Casimir inequalities for a spin-½ Heisenberg strip with three sites, one triangle and one square per cell

Each cell n ∈ ℤ has spins aₙ, bₙ and cₙ of length ½ (ħ = 1), and

H = Σₙ [2 (aₙ·bₙ + bₙ·aₙ₊₁ + aₙ·cₙ + cₙ·aₙ₊₁) + 3 bₙ·bₙ₊₁].

Bound the ground-state energy per cell, e, in exact rationals by adding angular momenta.

Bounds and percentage ranges are rounded outwards (lower ends down, upper ends up). The gap and percentages come from the printed bounds.

Averaged over n, let x = ⟨aₙ·bₙ + bₙ·aₙ₊₁⟩/2, y = ⟨aₙ·cₙ + cₙ·aₙ₊₁⟩/2 and z = ⟨bₙ·bₙ₊₁⟩, so that e = 4x + 4y + 3z. A block here is two groups of spins, with one coupling inside each and one between them. The pairs in a group of total length A add up to [A(A + 1) − Σs(s + 1)]/2, and groups of lengths A ≥ B have a scalar product in [−B(A + 1), AB]. A block's lowest level, averaged over its images under the lattice's symmetries, is a linear inequality on the means, and a linear program combines these.

Single bonds give x ≥ −3/4, y ≥ −3/4 and z ≥ −3/4, so e ≥ −3 − 3 − 9/4 = −33/4 = −8.25.

Blocks of three spins:
- (b₁ + a₂ + b₂)² ≥ 3/4 (spin ½ or more) puts its three pairs' sum at or above (3/4 − 3×3/4)/2, so 2x + z ≥ −3/4 (the last optimum had −9/4).
- c₁·(a₁ + a₂) ≥ −½×(1 + 1), so y ≥ −1/2 (was −3/4).
- b₂·(b₁ + b₃) ≥ −½×(1 + 1), so z ≥ −1/2 (was −3/4).
Then e = 2(2x + z) + 4y + z ≥ −3/2 − 2 − 1/2 = −4. An optimal point is x = −1/8, y = −1/2, z = −1/2. Such blocks of four, five or six gain nothing in x, y and z alone.

Bring in the uncoupled p = ⟨bₙ·cₙ⟩, q = ⟨bₙ·cₙ₊₁ + cₙ·bₙ₊₁⟩/2 and r = ⟨cₙ·cₙ₊₁⟩, which must cancel in the end:
- With b₁ + c₁ + b₂ + c₂ of length 0, 1 or 2, 4 a₂·(b₁ + c₁ + b₂ + c₂) + b₁·c₁ + b₁·b₂ + b₁·c₂ + c₁·b₂ + c₁·c₂ + b₂·c₂ is at least 0 − 3/2 = −3/2, −4 − 1/2 = −9/2 or −6 + 3/2 = −9/2, so 8x + 8y + z + 2p + 2q + r ≥ −9/2.
- With b₁ + b₂ of length 0 or 1, −2 c₁·(b₁ + b₂) + b₁·b₂ is at least 0 − 3/4 = −3/4 or −1 + 1/4 = −3/4, so z − 2p − 2q ≥ −3/4.
- c₁·c₂ ≤ ½×½, so r ≤ 1/4.
Then e = (1/2)(8x + 8y + z + 2p + 2q + r) + 2z + (1/2)(z − 2p − 2q) − (1/2)r ≥ −9/4 − 1 − 3/8 − 1/8 = −15/4 = −3.75. An optimal point is x = −1/16, y = −1/2, z = −1/2, p = 1/8, q = 0, r = 1/4.

All two-group blocks of up to six among seven consecutive spins (ordered a₁, b₁, c₁, a₂, …), with 13 unknowns, give e ≥ −3.7366 from 10 inequalities, a separate certificate that is not printed. The uncoupled p, q and r were picked with hindsight, by trying subsets of the means in this program's certificate.

From above, take products of blocks in which two groups at full length are coupled to their least total spin. The projection theorem gives the moments, and a bond between blocks has their product. Periods of 1, 2 and 3 cells were searched.
- Single spins, repeated every two cells: point a₁, a₂, b₂ up and b₁, c₁, c₂ down. Then x = (−2×1/4 + 2×1/4)/4 = 0, y = −1/4 and z = −1/4, so e ≤ −7/4 = −1.75.
- Pairs, repeated every two cells: couple b₁ with b₂ to a singlet, so that ⟨b₁·b₂⟩ = −3/4; likewise c₁ with a₂; likewise c₂ with a₃. Then x = 0, y = (−2×3/4 + 2×0)/4 = −3/8 and z = (−3/4 + 0)/2 = −3/8, so e ≤ −21/8 = −2.625.
- Up to five spins, repeated every three cells: couple b₁ with b₂ to a singlet, so that ⟨b₁·b₂⟩ = −3/4; couple c₁ + c₂ (spin 1) with a₂ to total spin ½, pointing up, so that, for example, ⟨c₁·a₂⟩ = −1/2, ⟨cᶻ₁⟩ = 1/3 and ⟨aᶻ₂⟩ = −1/6; couple a₃ + a₄ (spin 1) with b₃ + c₃ (spin 1) to a singlet, so that, for example, ⟨a₃·b₃⟩ = −1/2. Then x = (4×0 − 2×1/2)/6 = −1/6, y = (−4×1/2 + 2×0)/6 = −1/3 and z = (−3/4 + 2×0)/3 = −1/4, so e ≤ −11/4 = −2.75.

Numerically, weighted clusters of 13 spins certify e ≥ −3.359 (1 s for the best cluster tried), and a matrix-product state of bond dimension 32 certifies e ≤ −3.225 (2 s). The gap between the rational bounds −3.7366 (from all two-group blocks) and −11/4 is 0.987, about 31% of |e| ≈ 3.225. By the numerical bounds, the rational lower bound's own error is 38 to 52% of that gap.

The matrix-product state has x = −0.073, y = −0.429, z = −0.406, p = 0.050, q = 0.029 and r = 0.181 (uncertified). Its excess over −15/4, which includes its own error, is the sum of each inequality's slack times its multiplier:

inequality | slack | multiplier | product
8x + 8y + z + 2p + 2q + r ≥ −9/2 | 0.417 | 1/2 | 0.209
z ≥ −1/2 | 0.094 | 2 | 0.188
z − 2p − 2q ≥ −3/4 | 0.186 | 1/2 | 0.093
r ≤ 1/4 | 0.069 | 1/2 | 0.035

These products, from the rounded means, add up to 0.525.

With coupling J on the z bonds, e = 4x + 4y + Jz. Keep to coupled pairs. Other blocks then matter too:
- a₂·(b₁ + c₁ + b₂ + c₂) ≥ −½×(2 + 1), so x + y ≥ −3/4.
- a₂·(c₁ + b₂ + c₂) ≥ −½×(3/2 + 1), so x + 2y ≥ −5/4.

J | optimal x, y, z | e ≥
0 to 2 | −1/4, −1/2, −1/4 | −3 − (1/4)J
2 to 8 | −1/8, −1/2, −1/2 | −5/2 − (1/2)J